Certified correlations of a spin-½ Heisenberg strip with three sites, five squares and two hexagons per cell

Each cell n ∈ ℤ has spins aₙ, bₙ and cₙ of length ½ (ħ = 1), and

H = Σₙ [aₙ·bₙ + aₙ·cₙ + aₙ·aₙ₊₁ + bₙ·cₙ₊₁ + cₙ·bₙ₊₁ + cₙ·aₙ₊₂].

Bound the mean of O = aₙ·cₙ, averaged over n, in every ground state, and then other correlations.

Bounds are rounded outwards (lower ones down, upper ones up). Widths come from the printed bounds.

The spectrum of O runs from −0.75 to 0.25. A matrix-product state of bond dimension χ = 48 has energy at most U = −2.0306 per cell. A ground state of H is a trial state for H + tΣₙO, so if that operator's energy is at least L(t), then t⟨O⟩ ≥ L(t) − U.

For t = 2, that operator is the sum of the translates of

K = 0.2 a₂·b₂ + 0.8 a₃·b₃ + 0.8 a₂·c₂ + 2.2 a₃·c₃ + a₂·a₃ + b₂·c₃ + 0.4 c₁·b₂ + 0.6 c₂·b₃ + c₁·a₃.

The sectors of K begin at −3.3101 for total spin ½, −2.585 for 3/2, −1.458 for 5/2 and 2 for 7/2. So ⟨O⟩ ≥ (−3.311 + 2.0306)/2 ≥ −0.641.

For t = −2, take

K = 0.6 a₂·b₂ + 0.4 a₃·b₃ − 0.2 a₂·c₂ − 0.8 a₃·c₃ + 0.5 a₂·a₃ + 0.5 a₃·a₄ + b₂·c₃ + c₁·b₂ + 0.9 c₁·a₃ + 0.1 c₂·a₄.

The lowest sectors of K begin at −1.807 for total spin 0, −1.883 for 1 and −1.8852 for 2. So ⟨O⟩ ≤ (−1.886 + 2.0306)/(−2) ≤ −0.072.

Averaged over translations, any state's density matrix on the consecutive sites a₁, b₁, c₁, a₂, b₂, c₂, a₃, b₃, c₃, a₄, b₄ (written a₁…b₄) has equal marginals on its first and last eight spins. Minimizing the energy over all such matrices, at round values of t picked with hindsight from the optimization below, gives:

t | L(t) | ⟨O⟩
−2 | −1.754 | ≤ −0.138
−1 | −1.883 | ≤ −0.147
−0.5 | −1.998 | ≤ −0.065
1 | −2.525 | ≥ −0.495
2 | −3.005 | ≥ −0.488
5 | −4.852 | ≥ −0.565

With t optimized for each side, and shown rounded, the interval closes as follows. Each row rests on separate certificates, which are not printed. Widths are fractions of the operator's spectral range.

best cluster tried of each length, by L(0) | L(0) | best t (lower, upper) | ⟨O⟩ | width | time
b₁…a₃ | −2.771 | 6.8, −3.47 | −0.713 to 0.069 | 78% | 0.06 s
c₁…c₃ | −2.391 | 3.73, −2.057 | −0.595 to −0.060 | 54% | 0.09 s
c₁…a₄ | −2.257 | 2.7, −1.62 | −0.570 to −0.119 | 45% | 0.1 s
b₁…a₄ | −2.149 | 1.54, −1.31 | −0.488 to −0.152 | 34% | 0.3 s
a₁…a₄ | −2.146 | 1.5, −1.32 | −0.482 to −0.154 | 33% | 0.8 s
a₁…b₄ | −2.145 | 1.5, −1.32 | −0.482 to −0.154 | 33% | 3 s

Without any U, a₁…b₄ allows −0.75 to 0.25; with U = −1.49999 (χ = 1), −0.671 to 0.087; with U = −1.739 (χ = 2), −0.609 to 0.001; with U = −1.935 (χ = 4), −0.535 to −0.092; with U = −2.007 (χ = 8), −0.497 to −0.137.

The same method bounds other means. The last two columns, from the density matrix that gives L(0) and from the trial state, are uncertified.

operator | spectral range | proved on a₁…b₄ | width | at L(0) | trial state
aₙ·bₙ | 1 | −0.515 to −0.194 | 32% | −0.362 | −0.356
aₙ·cₙ | 1 | −0.482 to −0.154 | 33% | −0.324 | −0.323
aₙ·aₙ₊₁ | 1 | −0.437 to −0.174 | 26% | −0.332 | −0.309
bₙ·cₙ₊₁ | 1 | −0.585 to −0.184 | 40% | −0.402 | −0.359
cₙ·bₙ₊₁ | 1 | −0.585 to −0.184 | 40% | −0.402 | −0.381
cₙ·aₙ₊₂ | 1 | −0.482 to −0.154 | 33% | −0.324 | −0.302
bₙ·cₙ | 1 | 0.014 to 0.25 | 24% | 0.191 | 0.196
cₙ·aₙ₊₁ | 1 | 0.127 to 0.25 | 12% | 0.223 | 0.224
bₙ·aₙ₊₁ | 1 | 0.152 to 0.25 | 9.8% | 0.234 | 0.232